Is HZnI linear or bent?

Let ρ be the departure of the H–Zn–I angle of HZnI from 180°, in radians, and model the bend as motion in a whole plane with radius ρ. In cm⁻¹,

H = −7.48∇² + V, V = 5835ρ² − 720ρ⁴ + 361ρ⁶.

V was fitted to CCSD(T)/def2-TZVPP energies along a relaxed scan to ρ = 0.8 (rms error under 0.5 cm⁻¹), and K = 7.48 comes from the mass-weighted length of that path's inner part; the rounded numbers define H. Its levels E(n, ℓ) have n radial nodes and angular momentum ℓ. Bound γ = 1 − 4[E(0,1) − E(0,0)]/[E(1,0) − E(0,0)], which is −1 for a harmonic linear molecule and +1 for a rigidly bent one. All claims are about this model, not about experiment.

Bounds, including derived ones, are rounded outwards (lower ones down, upper ones up). Slacks come from the printed numbers.

V is lowest at 180°, with harmonic quantum 2√(7.48·5835) = 417.8. Put t = ρ². The uncertainty relation in sector ℓ is ⟨−∇²⟩⟨t⟩ ≥ (ℓ + 1)², so a line under V(t) gives a bound. V exceeds its tangent at t = b by (−720 + 722b + 361t)(t − b)², which is nonnegative only for b ≥ 0.997. For ℓ = 0, b = 0.998 gives −0.55 + 2√(7.48·5476.5523), so E(0,0) ≥ 404. For ℓ = 1, b = 0.998 gives −0.55 + 4√(7.48·5476.5523), so E(0,1) ≥ 809. For ℓ = 2, b = 1 gives −2.00 + 6√(7.48·5478), so E(0,2) ≥ 1212.

From above, the radial function ρ^p exp(−kt) has ⟨tʲ⟩ = (p + 1)…(p + j)/(2k)ʲ and kinetic energy 2Kk(1 + ℓ²/p), or 2Kk at ℓ = 0. For ℓ = 0, p = 0 and k = 13.9 give kinetic energy 207.94400 and ⟨V⟩ = 209.89209 − 1.86326 + 0.10081, so E(0,0) ≤ 416.0737. For ℓ = 1, p = 1 and k = 13.8 give kinetic energy 412.89600 and ⟨V⟩ = 422.82609 − 5.67108 + 0.41209, so E(0,1) ≤ 830.4631. For ℓ = 2, p = 2 and k = 13.7 give kinetic energy 614.8560 and ⟨V⟩ = 638.8686 − 11.5083 + 1.0529, so E(0,2) ≤ 1243.270.

Barta's bound, the least local energy Hψ/ψ of a nodeless radial function, can follow the shape of V. The function exp(−11.3077t)(1 + 0.313t)^(−8.3) has local energy

(416.056 + 261.29t + 20.7563t² + 107.13t³ + 155.448t⁴ + 35.3668t⁵)/(1 + 0.313t)²,

which dips to 416.0556 at t = 0 and 416.0560 at t = 0.079. The table gives its minimum, checked by Sturm's theorem, and each bound's slack, which is its distance to the opposite bound in the last row of the final table, relative to the zero-point energy 416.1.

ℓ | Barta's function | bound | slack | slack of the tangent | slack from above
0 | exp(−11.3077t)(1 + 0.313t)^(−8.3) | 416.055 | 0.0035% | 2.9% | 0.0010%
1 | ρ exp(−11.8442t)(1 + 0.391t)^(−5.2) | 830.423 | 0.0087% | 5.2% | 0.00098%
2 | ρ² exp(−12.6543t)(1 + 0.664t)^(−1.8) | 1243.13 | 0.030% | 7.5% | 0.0036%

E(1,0) has a node, so Barta's bound does not reach it. Write V = −816.75 + 6111.75ρ² + (363 + 361ρ²)(ρ² − 1.5)², and replace the square of R = ρ² − 1.5 by RPR ≤ R², where P projects on N states of the oscillator in front (and likewise for ρR, with ρ times those states), as Bazley and Fox do. That lowers every level and leaves a finite matrix. With Ritz values from above, in N + 2 states:

N | E(0,0) | E(0,1) | E(0,2) | E(1,0) | γ | time
1 | [415.32, 416.07] | [829.50, 830.46] | [1242.33, 1243.26] | [490, 1242] | [−22, −1] | 10 ms
2 | [416.06931, 416.06949] | [830.45879, 830.45906] | [1243.2548, 1243.2551] | [1240.68, 1241.68] | [−1.0102, −1.0076] | 10 ms
3 | [416.06948, 416.06949] | [830.45902, 830.45906] | [1243.2549, 1243.2551] | [1241.6703, 1241.6707] | [−1.00770, −1.00769] | 20 ms

So in this model HZnI is close to the linear limit. E(1,0) − E(0,2), which is zero for an oscillator, lies in [−1.5848, −1.5842].

Gaps and ratios use the printed bounds unless stated. Intermediate decimals and uncertified values are each rounded from full precision. The verdict uses the row N = 3.